Order of two Bloch levels at A in a hexagonal lattice with space group P6̄m2

A particle in the infinite continuum has H = −∇² + V, with

V = −0.1 C₁ + 0.1 C₂
C₁ = sin x − sin y − sin(x − y)
C₂ = [sin x − sin y − sin(x − y)] cos z

The coordinates are the phases bᵢ·r of the cell's reciprocal basis, so ∇² = ∂x² + ∂x∂y + ∂y² + 1.5∂z², with energies in units of ħ²b₁²/2m. Reciprocal vectors G = (h, j, l) have integer entries, and |G|² = h² + hj + j² + 1.5l².

At Bloch vector k = (0, 0, 1/2), sector A is even under (x, y, z) → (−x + y, y, z) and (−y, −x, −z). Sector B is even under (−x + y, y, z), and odd under (−y, −x, −z). Bound their lowest levels, E_A and E_B, and Δ = E_B − E_A.

Bounds and percentage ranges are rounded outwards (lower limits down, upper ones up). Percentages and bounds on Δ come from the printed numbers.

Term by term V ≥ −(0.1×3 + 0.1×3) = −0.6, and subdividing the cell proves V ≥ v = −0.52.

Sector A has symmetrized waves of kinetic energy 0.375, 1.375, 1.375, …, of which ten are needed.

function | kinetic energy t | mean square
f₁ = cos(z/2) | 0.375 | 1/2
f₂ = [cos x + cos y + cos(x − y)] cos(z/2) | 1.375 | 3/4
f₃ = [sin x − sin y − sin(x − y)] cos(z/2) | 1.375 | 3/4
f₄ = [cos(2x − y) + cos(x − 2y) + cos(x + y)] cos(z/2) | 3.375 | 3/4
f₅ = cos(3z/2) | 3.375 | 1/2
f₆ = [cos 2x + cos 2y + cos(2x − 2y)] cos(z/2) | 4.375 | 3/4
f₇ = [cos x + cos y + cos(x − y)] cos(3z/2) | 4.375 | 3/4
f₈ = [sin x − sin y − sin(x − y)] cos(3z/2) | 4.375 | 3/4
f₉ = [cos(2x − y) + cos(x − 2y) + cos(x + y)] cos(3z/2) | 6.375 | 3/4
f₁₀ = [cos 2x + cos 2y + cos(2x − 2y)] cos(3z/2) | 7.375 | 3/4

C₁f₁ = f₃
C₂f₁ = (1/2) f₃ + (1/2) f₈
Vf₁ = −0.05 f₃ + 0.05 f₈
C₁f₃ = (3/2) f₁ − f₂ + f₄ − (1/2) f₆
C₂f₃ = (3/4) f₁ − (1/2) f₂ + (1/2) f₄ + (3/4) f₅ − (1/4) f₆ − (1/2) f₇ + (1/2) f₉ − (1/4) f₁₀
Vf₃ = −0.075 f₁ + 0.05 f₂ − 0.05 f₄ + 0.075 f₅ + 0.025 f₆ − 0.05 f₇ + 0.05 f₉ − 0.025 f₁₀

So f₁ has energy θ = 0.375, and squared couplings (after normalization) w₃ = 0.05²×(3/2) = 0.00375 and w₈ = 0.05²×(3/2) = 0.00375. Orthogonal to f₁ and f₃, H ≥ t + v ≥ 1.375 − 0.52 = 0.855. So E = 0.3701 is a lower bound if the Schur complement of H − E on f₁ and f₃ is nonnegative. Each other function lowers that by at most the product of its couplings over t + v − E, which leaves 1/2 × [[a, b], [b, c]], with
a = 0.0049 − 0.00375/3.4849 ≥ 0.00382
c = 1.50735 − 0.00375/0.4849 − 0.009375/2.4849 − 0.0046875/3.4849 − 0.00375/5.4849 − 0.0009375/6.4849 ≥ 1.49367
b = −0.075
As a > 0 and ac ≥ b², E_A ≥ 0.3701. From above, f₁ + u f₃ has energy (0.375 − 0.15 u + 2.0625 u²)/(1 + 1.5 u²), and u = 0.05 gives E_A ≤ 0.3713.

Sector B starts at t = 0.375, 1.375, 1.375, …, of which ten are needed.

function | t | mean square
g₁ = sin(z/2) | 0.375 | 1/2
g₂ = [sin x − sin y − sin(x − y)] sin(z/2) | 1.375 | 3/4
g₃ = [cos x + cos y + cos(x − y)] sin(z/2) | 1.375 | 3/4
g₄ = [cos(2x − y) + cos(x − 2y) + cos(x + y)] sin(z/2) | 3.375 | 3/4
g₅ = sin(3z/2) | 3.375 | 1/2
g₆ = [cos 2x + cos 2y + cos(2x − 2y)] sin(z/2) | 4.375 | 3/4
g₇ = [sin x − sin y − sin(x − y)] sin(3z/2) | 4.375 | 3/4
g₈ = [cos x + cos y + cos(x − y)] sin(3z/2) | 4.375 | 3/4
g₉ = [cos(2x − y) + cos(x − 2y) + cos(x + y)] sin(3z/2) | 6.375 | 3/4
g₁₀ = [cos 2x + cos 2y + cos(2x − 2y)] sin(3z/2) | 7.375 | 3/4

C₁g₁ = g₂
C₂g₁ = −(1/2) g₂ + (1/2) g₇
Vg₁ = −0.15 g₂ + 0.05 g₇
C₁g₂ = (3/2) g₁ − g₃ + g₄ − (1/2) g₆
C₂g₂ = −(3/4) g₁ + (1/2) g₃ − (1/2) g₄ + (3/4) g₅ + (1/4) g₆ − (1/2) g₈ + (1/2) g₉ − (1/4) g₁₀
Vg₂ = −0.225 g₁ + 0.15 g₃ − 0.15 g₄ + 0.075 g₅ + 0.075 g₆ − 0.05 g₈ + 0.05 g₉ − 0.025 g₁₀

Here θ = 0.375, and w₂ = 0.15²×(3/2) = 0.03375 and w₇ = 0.05²×(3/2) = 0.00375. Keeping g₁ and g₂, with E = 0.3394 below 1.375 − 0.52:
a = 0.0356 − 0.00375/3.5156 ≥ 0.03453
c = 1.5534 − 0.03375/0.5156 − 0.039375/2.5156 − 0.0121875/3.5156 − 0.00375/5.5156 − 0.0009375/6.5156 ≥ 1.46799
b = −0.225
As a > 0 and ac ≥ b², E_B ≥ 0.3394. From above, g₁ + u g₂ has energy (0.375 − 0.45 u + 2.0625 u²)/(1 + 1.5 u²), and u = 0.15 gives E_B ≤ 0.3424.

So far −0.0319 ≤ Δ ≤ −0.0277, which already puts B lower. Now let P project on a sector's n functions of least kinetic energy, listed above or not. Ritz's upper bound ignores the rest. Schur's lower bound keeps the couplings to them, but lowers V to −0.52 among them. Aronszajn's lowers W = V + 0.52 ≥ 0 to WP(PWP)⁻¹PW, and also bounds the second level, which Temple's inequality needs.

sector | n | Ritz (upper) | Schur | Aronszajn | Temple | (upper − best lower)/splitting | time
A | 1 | 0.3750 | 0.3662 | 0.3663 | 0.3593 | 29% | 5 ms
A | 3 | 0.3713 | 0.3701 | 0.3701 | 0.3672 | 4.0% | 5 ms
A | 9 | 0.3702950 | 0.3702900 | 0.3702900 | 0.3702647 | 0.017% | 5 ms
A | 21 | 0.37029050 | 0.37029043 | 0.37029043 | 0.37028970 | 0.00023% | 6 ms
B | 1 | 0.375 | 0.311 | 0.318 | 0.296 | 190% | 5 ms
B | 3 | 0.3417 | 0.3401 | 0.3401 | 0.3360 | 5.3% | 5 ms
B | 9 | 0.340313 | 0.340286 | 0.340287 | 0.340148 | 0.087% | 6 ms
B | 21 | 0.34028898 | 0.34028890 | 0.34028890 | 0.34028803 | 0.00027% | 7 ms

Hence −0.03000160 ≤ Δ ≤ −0.03000145, and B is lower. Among all the levels at this k (uncertified), E_A is band 2 and E_B is band 1.

First-order perturbation theory gives Δ = 0, missing the splitting. Second order gives 0.375 − 0.00375/1 − 0.00375/4 ≈ 0.3703125 for A, which is provably too high, by 0.073% to 0.074% of |Δ|. For B it gives 0.375 − 0.03375/1 − 0.00375/4 ≈ 0.3403125, which is provably too high, by 0.078% to 0.079% of |Δ|.

Against E_A ≈ 0.370290436 (from a more precise calculation), at n = 9 the Ritz value, 0.370294976, is 0.000004540 too high and the Schur bound, 0.370290039, is 0.000000397 too low. The omitted part of the state has mean kinetic energy 6.7 and mean potential −0.02 (uncertified), where the bound assumes −0.52. Giving every omitted function the least of their kinetic energies, 6.375, makes the Schur bound 0.370289710, which multiplies its error by 1.8. Using the floor −0.6 instead makes the Schur bound 0.370289969, which multiplies its error by 1.2.